Sums of squares for a spin-½ chain with XIX, YXY and Z terms

Each site n ∈ ℤ has a spin ½, with Pauli matrices Xₙ, Yₙ, Zₙ, and

H = Σₙ [−XₙXₙ₊₂ − YₙXₙ₊₁Yₙ₊₂ + 0.75 Zₙ].

Bound the ground-state energy per site, e, by writing H as a constant plus squares.

Bounds are rounded outwards (lower ones down, upper ones up), but values after ≈ are rounded to the nearest. Gaps come from the printed numbers.

Term by term, e ≥ −2.75. Anticommuting terms do better: (−X₁X₃ − Y₃X₄Y₅ + 0.75Z₃)² = 2.5625, so e ≥ −√2.5625 ≥ −1.601.

A square A†A has a nonnegative mean, and a Pauli string's lies in [−1, 1]. Write ≃ for equality once summed over translates.
A = 6 + 3Z₃ − 4X₃X₅ − 4Y₁X₂Y₃ has A†A = 77 + 36Z₃ − 48X₃X₅ − 48Y₁X₂Y₃ ≃ 77 + 36Z₁ − 48X₁X₃ − 48Y₁X₂Y₃.
The summand of H is then ≃ (1/48) A†A − 77/48, so e ≥ −77/48 ≈ −1.6042. That does no better than the anticommuting sets.

Matrix-product states of bond dimension χ give e ≤ −1.316 (χ = 2), −1.437 (χ = 4), −1.444 (χ = 8) and −1.446 (χ = 16 to 32). The best product state found has −1.141, which puts the correlation energy at about 0.305. Gaps to −1.446 below are fractions of that.

A semidefinite program finds the best squares built from all strings, of limited length, in a window of sites, with leftover terms of H bounded by their size:

most factors | most sites spanned | window | strings | e ≥ | gap | time
1 | 1 | 4 | 13 | −2.25001 | 264% | 0.02 s
1 | 1 | 12 | 37 | −2.181 | 241% | 0.03 s
2 | 2 | 4 | 40 | −2.058 | 201% | 0.03 s
2 | 2 | 10 | 112 | −2.00001 | 182% | 0.3 s
2 | 3 | 6 | 100 | −1.571 | 41% | 0.3 s
3 | 3 | 4 | 112 | −2.058 | 201% | 0.2 s
3 | 3 | 6 | 208 | −1.542 | 31% | 2 s
2 | 3 | 10 | 184 | −1.550 | 34% | 2 s

So −1.542 ≤ e ≤ −1.446. The lower bound comes from the row (3, 3, 6), by a separate certificate that is not printed. The row (2, 3, 6) falls from −1.571 to −1.708 when the squares may not use Yₙ anywhere, −1.620 without Xₙ, −1.581 without YₙXₙ₊₁, −1.581 without XₙYₙ₊₁, −1.577 without ZₙXₙ₊₂, −1.577 without XₙZₙ₊₂, −1.575 without YₙXₙ₊₂ and −1.574 without XₙXₙ₊₁. Other strings, which it uses no more than these, were not tested.

uncertified mean | best row's optimum | trial state
XₙXₙ₊₂ | 0.701 | 0.641
YₙXₙ₊₁Yₙ₊₂ | 0.575 | 0.493
Zₙ | −0.354 | −0.416